Stretching zero-point energy of 4-methylthiazole

Consider the 5 bonds to hydrogen of 4-methylthiazole (SMILES Cc1cscn1), leaving out all other motion: 1 and 2 are C–H (1.102 Å, a = 1.94 Å⁻¹); 3 is C–H (1.099 Å, a = 1.93 Å⁻¹); 4 is C–H (1.093 Å, a = 1.91 Å⁻¹); 5 is C–H (1.089 Å, a = 1.9 Å⁻¹). With Δrᵢ a bond's extension and aᵢ its Morse parameter, let xᵢ = aᵢΔrᵢ ∈ ℝ, pᵢ = −i∂/∂xᵢ and yᵢ = 1 − exp(−xᵢ). Wilson's kinetic matrix and B3LYP/def2-SVP force constants, rounded and without couplings under 0.4%, give symmetric matrices g and f. In cm⁻¹, H = p·gp + y·fy, with

p·gp = 68.2(p₁² + p₂²) + 67.5p₃² + 66.1p₄² + 65.5p₅² − 3.1p₁p₂ − 3.4(p₁p₃ + p₂p₃),
y·fy = 35200(y₁² + y₂²) + 36300y₃² + 39100y₄² + 40500y₅² + 460y₁y₂.

Bound its lowest eigenvalue E. All claims are about this model, not about experiment.

Bounds, including any figure marked "at least", are rounded outwards (lower ones down, upper ones up); within lower bounds, ε and d·η/2 are rounded up, and the bonds' energies down, while the full N is shrunk slightly. The percentages below come from the printed numbers.

Uncoupled, each bond would be a Morse oscillator with energy √(gᵢᵢfᵢᵢ) − gᵢᵢ/4, in all 2·1532.3499 + 1548.4524 + 1591.1161 + 1612.3515 = 7816.6198. Since |2gᵢⱼpᵢpⱼ| ≤ ε(gᵢᵢpᵢ² + gⱼⱼpⱼ²) for ε = |gᵢⱼ|/√(gᵢᵢgⱼⱼ), and likewise for f, paying for the cross terms leaves the shares (0.951, 0.951, 0.948, 1, 1) of the gᵢᵢ and (0.993, 0.993, 1, 1, 1) of the fᵢᵢ. So E ≥ 2·1489.45 + 1508.08 + 1591.11 + 1612.35 = 7690.44, and with one quantum in bond 1 the next level is at least 10572.05.

Completing a square with any vector field F(x) gives p·gp ≥ div F − F·g⁻¹F. Take F = N(y − η) for a matrix N with diagonal d, so that div F = Σdᵢ(1 − yᵢ), and put η = f⁻¹d/2. What remains is a quadratic form, and

E ≥ tr N − d·η/2 whenever f − Nᵀg⁻¹N ⪰ 0.

For N = diag(1516.8, 1516.8, 1525.7, 1607.6, 1628.7) that matrix has the pivots 1430, 1210, 1.22, 2.00, 1.32, and E ≥ 7795.6 − 81.40. The choice N = √(gf) makes the matrix vanish. Its trace is half the sum of the harmonic frequencies 3039.0, 3123.6, 3164.1, 3215.3, 3257.5, which before their rounding is at least 7899.6648. It has d = (1549.11, 1549.11, 1565.08, 1607.64, 1628.73) and η = (0.0219, 0.0219, 0.0216, 0.0206, 0.0201), whose unrounded values give d·η/2 ≤ 83.6356. A rounded version that passes the test exactly is N = [1549.1, −12.67, −19.9, 0, 0; −12.67, 1549.1, −19.9, 0, 0; −19.42, −19.42, 1565.07, 0, 0; 0, 0, 0, 1607.64, 0; 0, 0, 0, 0, 1628.72], which gives 7815.995.

From above, take the product of exp(−bᵢ(1 − mᵢ)xᵢ + bᵢyᵢ), with b = (22.72, 22.72, 23.19, 24.32, 24.87) and means ⟨y⟩ = m = (0.0219, 0.0219, 0.0216, 0.0206, 0.0201). Its energy is 3866.666 (kinetic) + 3866.299 (variances) + 83.876 (m·fm). Ritz's method multiplies it by polynomials in y. Each distance below is to the best opposite bound, 7816.035334 or 7816.035335, relative to the anharmonic correction 83.6356.

method | bound | distance | time
N diagonal | ≥ 7714.20 | 122% | 30 ms
N on bonds that meet (11 entries) | ≥ 7816.0292 | 0.0073% | 20 ms
N full (25 entries) | ≥ 7816.0292 | 0.0073% | 6 ms
degree 0 (1 function) | ≤ 7816.85 | 0.97% | 20 ms
degree 2 (21 functions) | ≤ 7816.048 | 0.015% | 30 ms
degree 4 (126 functions) | ≤ 7816.035353 | 2.3×10⁻⁵% | 30 ms
degree 6 (462 functions) | ≤ 7816.035335 | 1.2×10⁻⁶% | 40 ms

Temple's inequality, with the variance 0.001194 at degree 6 and the next level's bound 10572.05, gives E ≥ 7816.035334. That beats the full N. So 7816.035334 ≤ E ≤ 7816.035335 for 4-methylthiazole, and the uncoupled value is too high by at least 0.58.

Forcing some entries of N to zero, and maximizing its trace again, shows what the 5 kinds of pair with the largest |NᵢⱼNⱼᵢ| are worth; the loss is the fall in the lower bound. Couplings are relative to the geometric mean of the diagonal, and the correlation of the y's is the Ritz state's.

pairs | bonds | in g | in f | correlation | loss
(1,3) (2,3) | C–H, C–H | −0.025 | 0 | −0.012 | 54
(1,2) | C–H, C–H | −0.023 | 0.007 | −0.015 | 25
(1,4) (2,4) | C–H, C–H | 0 | 0 | 0.000 | <0.3
(1,5) (2,5) | C–H, C–H | 0 | 0 | 0.000 | <0.3
(3,4) | C–H, C–H | 0 | 0 | 0.000 | <0.3

For other masses, recalculate the full N, and the Ritz value at degree 6 with b and m adapted to the new g. A deuteron on bond 1 makes g₁₁ = 36.75 and 7411.5265 ≤ E ≤ 7411.5338. A deuteron on bond 3 makes g₃₃ = 36.37 and 7407.2149 ≤ E ≤ 7407.2223. A deuteron on bond 4 makes g₄₄ = 35.61 and 7395.9898 ≤ E ≤ 7395.9960. A deuteron on bond 5 makes g₅₅ = 35.33 and 7391.0329 ≤ E ≤ 7391.0391. In this model deuterium therefore prefers bond 5 (C–H), by at least 4.9 cm⁻¹.

Gaps and ratios use the printed bounds unless stated. Intermediate decimals and uncertified values are each rounded from full precision. The final lower bound is from Temple's inequality. The rounded N that is printed proves less.